Squares of spin sums for a Heisenberg magnet on a strip of four triangles

Site i has spin sᵢ and spin vector Sᵢ (ħ = 1). Enclose the lowest eigenvalue E₀ of
  (a) H = 3S₁·S₂ + 3S₁·S₃ + 3S₂·S₃ + S₂·S₄ + 2S₃·S₄ + S₃·S₅ + 3S₄·S₅ + 3S₄·S₆ + 3S₅·S₆, with spin 5/2 on sites 1, 2, 5 and 6; 3/2 on sites 3 and 4
  (b) H = S₁·S₂ + S₁·S₃ + 4S₂·S₃ + S₂·S₄ + 4S₃·S₄ + 4S₃·S₅ + 4S₄·S₅ + 4S₄·S₆ + S₅·S₆, with spin 3/2 on sites 1, 3, 4 and 6; 5/2 on sites 2 and 5

Bounds are rounded outwards (lower ones down, upper ones up). Percentages come from the rounded numbers as printed, and those for product states are rounded up.

(a) Each Sᵢ² is a number, so any diagonal may be added to the matrix of couplings. The diagonal (11/3, 3, 5, 5, 3, 11/3) makes it positive semidefinite:
  2H + (11/3)S₁² + 3S₂² + 5S₃² + 5S₄² + 3S₅² + (11/3)S₆² = (1/33)(11S₁ + 9S₂ + 9S₃)² + (1/66)(6S₂ + 6S₃ + 11S₄)² + (1/2)(2S₃ + S₄ + S₅)² + (1/10)(5S₄ + 5S₅ + 6S₆)² + (1/6)S₄² + (1/15)S₆².
So E₀ ≥ −[(11/3)·(35/4) + 3·(35/4) + 5·(15/4) + 5·(15/4) + 3·(35/4) + (11/3)·(35/4)]/2 = −925/12 ≥ −77.0834. Not every square can vanish:
  (11S₁ + 9S₂ + 9S₃)² ≥ 203/4. With A = S₁ and B = S₂ + S₃ it equals 99(A + B)² + 22A² − 18B², which is least when A + B, A and B have the spins 1/2, 5/2 and 3.
  (6S₂ + 6S₃ + 11S₄)² ≥ 303/4. With A = S₂ + S₃ and B = S₄ it equals 66(A + B)² − 30A² + 55B², which is least when the spins are 1/2, 2 and 3/2.
  (2S₃ + S₄ + S₅)² ≥ 3. With A = S₃ and B = S₄ + S₅ it equals 2(A + B)² + 2A² − B², which is least when the spins are 1/2, 3/2 and 2.
  (5S₄ + 5S₅ + 6S₆)² ≥ 15. With A = S₄ + S₅ and B = S₆ it equals 30(A + B)² − 5A² + 6B², which is least when the spins are 1/2, 3 and 5/2.
  S₄² ≥ 15/4, as its spin is at least 3/2.
  S₆² ≥ 35/4, as its spin is at least 5/2.
This adds [(1/33)·(203/4) + (1/66)·(303/4) + (1/2)·3 + (1/10)·15 + (1/6)·(15/4) + (1/15)·(35/4)]/2, and E₀ ≥ −810/11 ≥ −73.6364.

For an upper bound, take coherent spins in a plane, with sites 1 to 6 at 0°, 210°, 120°, 0°, 270°, 120°. Each bond gives its coupling times sᵢsⱼ times a cosine. Leaving out any zeros, ⟨H⟩ = (75/4)·(−√3/2) + (45/4)·(−1/2) + (15/4)·(−√3/2) + (9/2)·(−1/2) + (15/4)·(−√3/2) + (45/4)·(−1/2) + (75/4)·(−√3/2) = −27/2 − 45√3/2 ≤ −52.4711. For classical vectors of lengths sᵢ the same identity gives H ≥ −635/12, so no product state is more than 0.9% deeper.

To do better, take the state with
  S₁ + S₄ (spin 4) and S₂ + S₃ (spin 4) coupled to spin 0, with scalar product −20
  the singlet S₅·S₆ = −35/4
In a group of sites at its largest spin p, Sᵢ acts as sᵢ/p times the group's spin, and an inner bond gives sᵢsⱼ. A bond between separate factors of the state gives ⟨Sᵢᶻ⟩⟨Sⱼᶻ⟩. This gives ⟨H⟩ = 3·(−125/16) + 3·(−75/16) + 3·(15/4) − 75/16 + 2·(−45/16) + 3·(−35/4) = −1005/16 = −62.8125.

Hence −73.6364 ≤ E₀ ≤ −62.8125, a gap of 17% of the trial energy's depth below the spectrum's mean (at 0). Numerically (uncertified) E₀ ≈ −68.3776, so the upper bound has 51% of the slack.

(b) The diagonal (1, 7/2, 9, 8, 4, 3) makes the couplings positive semidefinite:
  2H + S₁² + (7/2)S₂² + 9S₃² + 8S₄² + 4S₅² + 3S₆² = (S₁ + S₂ + S₃)² + (1/3)(4S₄ + S₅ + 3S₆)² + (1/10)(5S₂ + 6S₃ + 2S₄)² + (2/55)(11S₃ + 7S₄ + 10S₅)² + (1/33)(4S₄ + S₅)².
So E₀ ≥ −[15/4 + (7/2)·(35/4) + 9·(15/4) + 8·(15/4) + 4·(35/4) + 3·(15/4)]/2 = −1155/16 = −72.1875. Also
  (S₁ + S₂ + S₃)² ≥ 3/4, as its spin is at least 1/2.
  (4S₄ + S₅)² ≥ 107/4. With A = S₄ and B = S₅ it equals 4(A + B)² + 12A² − 3B², which is least when the spins are 1, 3/2 and 5/2.
This adds [3/4 + (1/33)·(107/4)]/2, and E₀ ≥ −71.4072.

For an upper bound, take coherent spins in a plane, with sites 1 to 6 at 0°, 180°, 0°, 0°, 180°, 180°. Then ⟨H⟩ = (15/4)·(−1) + 9/4 + 15·(−1) + (15/4)·(−1) + 9 + 15·(−1) + 15·(−1) + 9·(−1) + 15/4 = −93/2 = −46.5. For classical vectors the same identity gives H ≥ −753/16, so no product state is more than 1.3% deeper.

To do better, take the state with
  S₁ + S₃ + S₄ (spin 9/2) and S₂ + S₅ + S₆ (spin 13/2) coupled to spin 2 up, with scalar product −135/4 and ⟨S₁ᶻ⟩ = ⟨S₃ᶻ⟩ = ⟨S₄ᶻ⟩ = −1, ⟨S₂ᶻ⟩ = ⟨S₅ᶻ⟩ = 25/13, ⟨S₆ᶻ⟩ = 15/13
The moments follow from a rule: if spins p and q are coupled to total spin S with Sᶻ = S, the first has the mean z component [S(S+1) + p(p+1) − q(q+1)]/(2S + 2). This gives ⟨H⟩ = −225/52 + 9/4 + 4·(−225/52) − 225/52 + 4·(9/4) + 4·(−225/52) + 4·(−225/52) + 4·(−135/52) + 15/4 = −1455/26 ≤ −55.9615.

Hence −71.4072 ≤ E₀ ≤ −55.9615, a gap of 28% of the trial energy's depth below the spectrum's mean (at 0). Numerically E₀ ≈ −60.0643, so the lower bound has 73% of the slack.